Quenched free energy of a disordered monomer–dimer gas on a ladder

Dimers cover bonds of an infinite two-leg ladder without sharing sites. A step adds a rung, with weight u for a dimer on it, and x for each dimer from it to the next rung. Steps are independently of type A with (x, u) = (1, 2) or B with (x, u) = (2, 3), with probabilities 4/5 and 1/5. Bound γ = lim ⟨ln Z⟩/N = −βf per step.

Bounds are rounded outwards (lower ones down, upper ones up), as are the least and greatest ratios below. Gaps come from the printed numbers.

The state is the number of dimers that reach forward, 0, 1 or 2. From the old state (row) to the new (column), the transfer matrices are A = [3 2 1; 1 1 0; 1 0 0] and B = [4 4 4; 1 2 0; 1 0 0].

By Jensen, averaging Z itself bounds γ from above: (4/5)A + (1/5)B = [16 12 8; 5 6 0; 5 0 0]/5 has the characteristic polynomial 25λ³ − 110λ² − 4λ + 48 and top eigenvalue 4.3347, so γ ≤ 1.4667. Multiplying each type's matrix by some c > 0 only adds ⟨ln c⟩ to γ, but can improve this annealed bound (Morita). Annealing shifts the types' frequencies to 0.729 and 0.271, and c = (3, 2) counters that. It gives [44 32 20; 14 16 0; 14 0 0]/5, with eigenvalue 11.8249, and subtracting (4/5) ln 3 + (1/5) ln 2 leaves γ ≤ 1.4527. Such weights on runs of 2, 3 and 4 steps give 1.4526577, 1.4526572 and 1.4526572. From below, ln Z is convex in the entries' logarithms, so each entry may be replaced by its geometric mean: [3.1777 2.2974 1.3195; 1 1.1487 0; 1 0 0] has eigenvalue 4.2340, and γ ≥ 1.4431.

End the product of matrices with the column e = (3, 1, 1), which doesn't change γ. A step M after the k steps W multiplies Z by a weighted mean of the ratios of WMe's components to We's, whatever came earlier. So the mean logarithms of the least and greatest ratio bound γ.
k = 0: Ae = (12, 4, 3): 3 to 4; Be = (20, 5, 3): 3 to 20/3. So ln 3 ≤ γ ≤ (4/5) ln 4 + (1/5) ln(20/3), or 1.098 ≤ γ ≤ 1.489.
k = 1: AAe = (47, 16, 12): 47/12 to 4; ABe = (73, 25, 20): 73/12 to 20/3; BAe = (76, 20, 12): 19/5 to 4; BBe = (112, 30, 20): 28/5 to 20/3. So (16/25) ln(47/12) + (4/25) ln(73/12) + (4/25) ln(19/5) + (1/25) ln(28/5) ≤ γ ≤ (4/5) ln 4 + (1/5) ln(20/3), or 1.445 ≤ γ ≤ 1.489.
k = 2: AAAe = (185, 63, 47): 47/12 to 63/16; AABe = (289, 98, 73): 73/12 to 289/47; ABAe = (280, 96, 76): 19/5 to 96/25; ABBe = (416, 142, 112): 28/5 to 416/73; BAAe = (300, 79, 47): 47/12 to 79/20; BABe = (472, 123, 73): 73/12 to 118/19; BBAe = (432, 116, 76): 19/5 to 58/15; BBBe = (648, 172, 112): 28/5 to 81/14. So 1.4451 ≤ γ ≤ 1.4538.
k = 3: AAAAe = (728, 248, 185): 728/185 to 248/63; AAABe = (1136, 387, 289): 6.140 to 289/47; AABAe = (1108, 376, 280): 3.833 to 188/49; AABBe = (1644, 558, 416): 5.688 to 416/73; ABAAe = (1105, 379, 300): 221/56 to 379/96; ABABe = (1735, 595, 472): 347/56 to 118/19; ABBAe = (1604, 548, 432): 401/104 to 274/71; ABBBe = (2400, 820, 648): 75/13 to 81/14; BAAAe = (1180, 311, 185): 59/15 to 311/79; BAABe = (1840, 485, 289): 92/15 to 289/47; BABAe = (1808, 472, 280): 226/59 to 472/123; BABBe = (2680, 700, 416): 335/59 to 416/73; BBAAe = (1704, 458, 300): 71/18 to 229/58; BBABe = (2672, 718, 472): 167/27 to 118/19; BBBAe = (2496, 664, 432): 104/27 to 166/43; BBBBe = (3728, 992, 648): 466/81 to 81/14. The unrounded ratios give 1.45251 ≤ γ ≤ 1.45336.

Gaps are relative to the plain annealed bound's excess over the last row's midpoint, 0.0140.
k | sequences | γ ≥ | γ ≤ | gap | time
3 | 16 | 1.45251 | 1.45336 | 6.1% | <0.01 s
4 | 32 | 1.45251 | 1.45269 | 1.3% | <0.01 s
5 | 64 | 1.452654 | 1.452671 | 0.12% | <0.01 s
6 | 128 | 1.4526544 | 1.4526579 | 0.025% | <0.01 s
7 | 256 | 1.45265708 | 1.45265744 | 0.0026% | <0.01 s

The periodic chain AABAA = [1108 760 289; 376 258 98; 280 192 73] grows at 1.4543 per step, above γ. Long pure stretches, with eigenvalues 3.9354 and 5.7588, give 1.4462, below γ.